The magnetization curve of the spin-(½, 1, 1) Heisenberg period-three chain

Each cell n ∈ ℤ has spins aₙ, bₙ and cₙ of lengths ½, 1 and 1 (ħ = 1), and

H = H₀ − h Sᶻ_total, with H₀ = Σₙ [aₙ·bₙ + 1.5 bₙ·cₙ + 0.5 cₙ·aₙ₊₁].

Bound M, the ground state's Sᶻ per cell, for h ≥ 0.

Bounds on energies, M and h are rounded outwards (lower ones down, upper ones up). Widths come from the printed bounds.

Let e(h) be the ground-state energy per cell. At h = 1.8, the translates of

K = a₂·b₂ + 0.5 b₁·c₁ + b₂·c₂ + 0.5 c₁·a₂ − 1.8 aᶻ₂ − 0.4 bᶻ₁ − 1.4 bᶻ₂ − 0.8 cᶻ₁ − cᶻ₂

add up to H. The lowest sectors of K begin at −4.267 for total Sᶻ = ½ (35 states), −4.2704 for 3/2 (26), −4.057 for 5/2 (14) and −3.499 for 7/2 (5). So e(1.8) ≥ −4.271.

Below, L ≤ e comes in the same way from clusters of up to seven spins, with the best added operator that cancels between translates. These are separate certificates, which are not printed, and L(1.8) = −4.2365 improves on the bound from K. A matrix-product state with ⟨H₀⟩ ≤ ε and magnetization m (both rounded safely) gives e ≤ U = ε − hm, rounded up. Reversing all spins shows that M ≥ 0 for h > 0. A ground state at h is a trial state at h′, so (h′ − h)M ≤ U(h) − L(h′), and the best h′ on each side gives the last column. A cluster certificate proves M = 2.5 for h > 3.651.

h | ε | m | U | L | proved M
0 | −3.5599 | 0 | −3.5599 | −3.602 | within ±0.17
0.3 | −3.5404 | 0.1241 | −3.5776 | −3.615 | 0 to 0.28
0.6 | −3.4459 | 0.3251 | −3.6409 | −3.66001 | 0.08 to 0.49
0.9 | −3.3323 | 0.5 | −3.7823 | −3.7869 | 0.407 to 0.505
1.2 | −3.3323 | 0.5 | −3.9323 | −3.9365 | 0.484 to 0.507
1.5 | −3.3323 | 0.5 | −4.0823 | −4.0863 | 0.492 to 0.514
1.8 | −3.3323 | 0.5 | −4.2323 | −4.2365 | 0.49 to 0.88
2.1 | −2.2433 | 1.0634 | −4.4764 | −4.495 | 0.79 to 1.36
2.4 | −1.2807 | 1.5 | −4.8807 | −4.8826 | 1.28 to 1.51
2.7 | −1.2807 | 1.5 | −5.3307 | −5.3323 | 1.4936 to 1.5022
3 | −1.2807 | 1.5 | −5.7807 | −5.7821 | 1.4968 to 1.5044
3.3 | −1.2807 | 1.5 | −6.2307 | −6.232 | 1.49 to 1.80
3.6 | 1.0664 | 2.1742 | −6.7607 | −6.7702 | 1.76 to 2.47
3.9 | 2.25 | 2.5 | −7.5 | −7.5 | 2.5

The trial energy −3.3323 − 0.5h exceeds L(0.9) by at most 0.0046 and L(1.8) by at most 0.0042, so 0.5 − 0.0046/(h − 0.9) ≤ M ≤ 0.5 + 0.0042/(1.8 − h) in between. For 1.125 ≤ h ≤ 1.575, this keeps M within 0.479 to 0.519, where 1/2 is 1/5 of saturation. The trial state at h = 0.9 has, averaged over n, ⟨aᶻₙ⟩ = 0.320, ⟨bᶻₙ⟩ = −0.165, ⟨cᶻₙ⟩ = 0.345, ⟨aₙ·bₙ⟩ = −0.643, ⟨bₙ·cₙ⟩ = −1.776 and ⟨cₙ·aₙ₊₁⟩ = −0.051.

The trial energy −1.2807 − 1.5h exceeds L(2.4) by at most 0.0019 and L(3.3) by at most 0.0013, so 1.5 − 0.0019/(h − 2.4) ≤ M ≤ 1.5 + 0.0013/(3.3 − h) in between. For 2.625 ≤ h ≤ 3.075, this keeps M within 1.491 to 1.506, where 3/2 is 3/5 of saturation. The trial state at h = 2.4 has, averaged over n, ⟨aᶻₙ⟩ = 0.435, ⟨bᶻₙ⟩ = 0.464, ⟨cᶻₙ⟩ = 0.601, ⟨aₙ·bₙ⟩ = −0.079, ⟨bₙ·cₙ⟩ = −0.856 and ⟨cₙ·aₙ₊₁⟩ = 0.164.

At h = 1.5, the rows 0.9 and 1.8 give (−3.7869 + 4.0823)/0.6 ≤ M ≤ (−4.0823 + 4.2365)/0.3. That interval depends on the cluster (a run of sites in the order a₁, b₁, c₁, a₂, …) as follows.

best of up to three clusters of each length, by the sum of both L | L(0.9) | L(1.8) | M(1.5) | width, as a part of saturation | time
c₁…c₂ | −3.86 | −4.313 | 0.37 to 0.77 | 16% | 0.1 s
a₁…b₂ | −3.816 | −4.263 | 0.44 to 0.61 | 6.8% | 0.2 s
a₁…c₂ | −3.799 | −4.248 | 0.472 to 0.553 | 3.2% | 0.6 s
first table (up to 7 spins) | −3.7869 | −4.2365 | 0.492 to 0.514 | 0.88% | 6 s

The rounded table can't prove an exactly flat plateau, but it limits how wide one can be. A state of magnetization M has ⟨H₀⟩ ≥ L + hM for every row of the first table. To be a ground state it must lie at or below every trial energy, which is possible only between the fields listed here for chosen values of M.

M | ⟨H₀⟩ ≥ | lowest h | highest h
1/2 | −3.3363 | (−3.3363 + 3.4459)/(0.5 − 0.3251) ≥ 0.62 | (−2.2433 + 3.3363)/(1.0634 − 0.5) ≤ 1.95
3/2 | −1.282 | (−1.282 + 2.2433)/(1.5 − 1.0634) ≥ 2.20 | (1.0664 + 1.282)/(2.1742 − 1.5) ≤ 3.49